Lehmann's bounds on four ¹A₁ levels of Li₂⁴⁺ beside a charge −1/2 (isosceles triangle with apex angle 120°, R = 0.6 bohr)

Two electrons move in the continuum around fixed point charges: Li(1) and Li(2) are each a distance R from X, at an angle of 120°, where R = 0.6. In atomic units Ĥ = h₁ + h₂ + 1/r₁₂, with h = −∇²/2 − 3/r_Li(1) + (1/2)/r_X − 3/r_Li(2). Energies omit the Coulomb energy among the centres, −2·(3/2)/0.6 + 9/1.039 ≈ 3.66. The point group is C2v, with Li(1) at (0, 0.52, −0.02), X at (0, 0, 0.28) and Li(2) at (0, −0.52, −0.02). In the sector ¹A₁ (totally symmetric), the levels are E₀ ≤ E₁ ≤ …, with each multiplet counted once. Enclose the lowest few together.

Energy bounds are rounded outwards (lower ones and ρ down, upper ones up), and certified gaps are rounded up. Heights above E₀ and their percentages come from the printed bounds.

The states of h below −0.72 are counted by the eigenvalues above 1 of its Birman–Schwinger kernel. Expanding that in 1950 Sturmians, with a bound on the rest, shows that eigenvalue number 31 is at most 0.964, so there are only 30: 13×a₁ + 7×b₂ + 7×b₁ + 3×a₂. Gaussian orbitals |i⟩ approximate those, and 3×a₁ + 2×b₂ + a₂ + b₁ more allow for correlation. Bounds on their residuals prove h ≥ Σ eᵢ|i⟩⟨i| − 0.72(1 − P), where P projects on all 37. These are the main ones used below, with their radius about the centre of |charge|, their mean inverse distance from each kind of centre (which shows where they sit) and their e:

orbital | √⟨r²⟩ | ⟨1/r_Li(1)⟩ | ⟨1/r_X⟩ | e
1a₁ | 0.689 | 2.02 | 1.70 | −7.179
1b₂ | 0.817 | 2.07 | 1.38 | −5.625
2a₁ | 1.32 | 0.91 | 1.00 | −2.908
3a₁ | 1.8 | 0.75 | 0.73 | −2.456
4a₁ | 1.7 | 0.80 | 0.78 | −1.934
5a₁ | 2.3 | 0.52 | 0.55 | −1.541
6a₁ | 2.9 | 0.46 | 0.50 | −1.413

Without repulsion a configuration has its bare energy, the sum of its e. A state with an electron outside P is only known to lie above −7.179 − 0.72 = −7.899, a ceiling on every bound from these orbitals. Bazley's projection restores part of the repulsion: by Cauchy–Schwarz, 1/r₁₂ is at least the operator that is (Q r₁₂ Q)⁻¹ on a set Q of configurations and 0 elsewhere, so that replacement lowers every level.

Alone in Q, a configuration is lifted by 1/⟨r₁₂⟩, which is less than its true ⟨1/r₁₂⟩, while the others stay at their bare energies. The lowest few are:

sector | configuration | bare | ⟨r₁₂⟩ | bare + 1/⟨r₁₂⟩ | ⟨1/r₁₂⟩
¹A₁ | (1a₁)² | −7.179 − 7.179 = −14.358 | 0.8826 | −13.22 | 1.52
¹A₁ | (1b₂)² | −5.625 − 5.625 = −11.250 | 1.028 | −10.28 | 1.44
¹A₁ | 1a₁ 2a₁ | −7.179 − 2.908 = −10.087 | 1.307 | −9.32 | 0.984
¹A₁ | 1a₁ 3a₁ | −7.179 − 2.456 = −9.635 | 1.791 | −9.08 | 0.752
¹A₁ | 1a₁ 4a₁ | −7.179 − 1.934 = −9.113 | 1.680 | −8.52 | 0.802
¹A₁ | 1a₁ 5a₁ | −7.179 − 1.541 = −8.720 | 2.215 | −8.27 | 0.532
¹A₁ | 1a₁ 6a₁ | −7.179 − 1.413 = −8.592 | 2.792 | −8.23 | 0.482

That projection supplies a ρ ≤ Eₙ. Take the lowest n Ritz functions ψ of K correlated Gaussians, with upper bounds λ and residuals r = (Ĥ − λ)ψ. If their matrix of (Ĥ − x)(Ĥ − ρ) has k negative eigenvalues, then at least k levels lie between x and ρ, so Eₙ₋ₖ > x. That is Lehmann's bound. Even with half its kinetic energy, h is certified to stay above −11.9. So with T the electrons' kinetic energy and any s > 0, Ĥ + c ≥ (T + s)/2 for c = 23.8 + s/2. Dividing the product by Ĥ + c gives a weighted bound, in which (ρ + c)μ takes the place of ‖r‖² when x is near λ, for a certified μ ≥ 2⟨r|(T + s)⁻¹|r⟩. For comparison, "one by one" estimates the gap from applying that to single functions from the top down, each taking as its ρ the better of the result for the level above and Bazley's bound on it.

¹A₁ has 16·17/2 (a₁⊗a₁) + 9·10/2 (b₂⊗b₂) + 8·9/2 (b₁⊗b₁) + 4·5/2 (a₂⊗a₂) = 227 configurations. With Q made from the lowest orbitals:

orbitals | size of Q | E₀ ≥ | E₁ ≥ | E₂ ≥ | E₃ ≥ | E₄ ≥
1 | 1 | −13.225 | −11.250 | −10.087 | −9.635 | −9.113
2 | 2 | −13.164 | −10.162 | −10.087 | −9.635 | −9.113
3 | 3 | −13.160 | −10.161 | −10.087 | −9.635 | −9.113
4 | 5 | −13.157 | −10.160 | −9.635 | −9.322 | −9.113
6 | 10 | −13.129 | −10.134 | −9.322 | −9.113 | −9.041
9 | 18 | −13.128 | −10.120 | −9.310 | −9.040 | −8.720
13 | 34 | −13.125 | −10.120 | −9.284 | −9.040 | −8.494
30 | 153 | −13.113 | −10.106 | −9.274 | −9.015 | −8.474
33 | 179 | −13.097 | −10.011 | −9.272 | −9.007 | −8.452
37 | 227 | −13.041 | −9.984 | −9.233 | −8.971 | −8.450

Take n = 4, ρ = −8.45, s = 5 and c = 26.3. In brackets is each Ritz value's gap to its weighted lower bound, with both rounded outwards:

K | λ₀ | λ₁ | λ₂ | λ₃ | seconds
8 | −12.800 (6.227) | −9.625 (6.030) | −8.944 (5.757) | −8.709 (5.379) | 0.3
16 | −12.926 (0.494) | −9.788 (2.779) | −9.108 (3.106) | −8.872 (2.493) | 0.7
32 | −12.961 (0.082) | −9.854 (0.540) | −9.165 (1.018) | −8.925 (1.119) | 1.2
64 | −12.968 (0.018) | −9.863 (0.069) | −9.186 (0.219) | −8.938 (0.228) | 3.2
128 | −12.9701 (0.0029) | −9.865 (0.012) | −9.190 (0.039) | −8.941 (0.034) | 9.9
256 | −12.97040 (0.00037) | −9.8659 (0.0016) | −9.1910 (0.0066) | −8.9419 (0.0048) | 41

At K = 256, the certified gaps compare with the estimates from the matrix's diagonal alone:

level | ‖r‖²/(ρ − λ) | unweighted gap | μ(ρ + c)/(ρ − λ) | weighted gap | one by one
E₀ | 1.30/4.52040 ≈ 0.29 | 0.31 | 9.19×10⁻⁵·17.85/4.52040 ≈ 0.00036 | 0.00037 | 0.00049
E₁ | 1.58/1.4159 ≈ 1.1 | 1.9 | 0.000121·17.85/1.4159 ≈ 0.0015 | 0.0016 | 0.0032
E₂ | 1.35/0.7410 ≈ 1.8 | 1.9 | 0.000272·17.85/0.7410 ≈ 0.0066 | 0.0066 | 0.019
E₃ | 1.36/0.4919 ≈ 2.8 | 2.1 | 0.000131·17.85/0.4919 ≈ 0.0048 | 0.0048 | 0.0048

level | leading configurations (uncertified) | best enclosure | height above E₀
E₀ | (1a₁)² 97% | [−12.97077, −12.97040] | —
E₁ | (1b₂)² 93% | [−9.8675, −9.8659] | [3.10290, 3.10487] (±0.032%)
E₂ | 1a₁ 2a₁ 95% | [−9.1976, −9.1910] | [3.77280, 3.77977] (±0.092%)
E₃ | 1a₁ 3a₁ 94% | [−8.9467, −8.9419] | [4.02370, 4.02887] (±0.064%)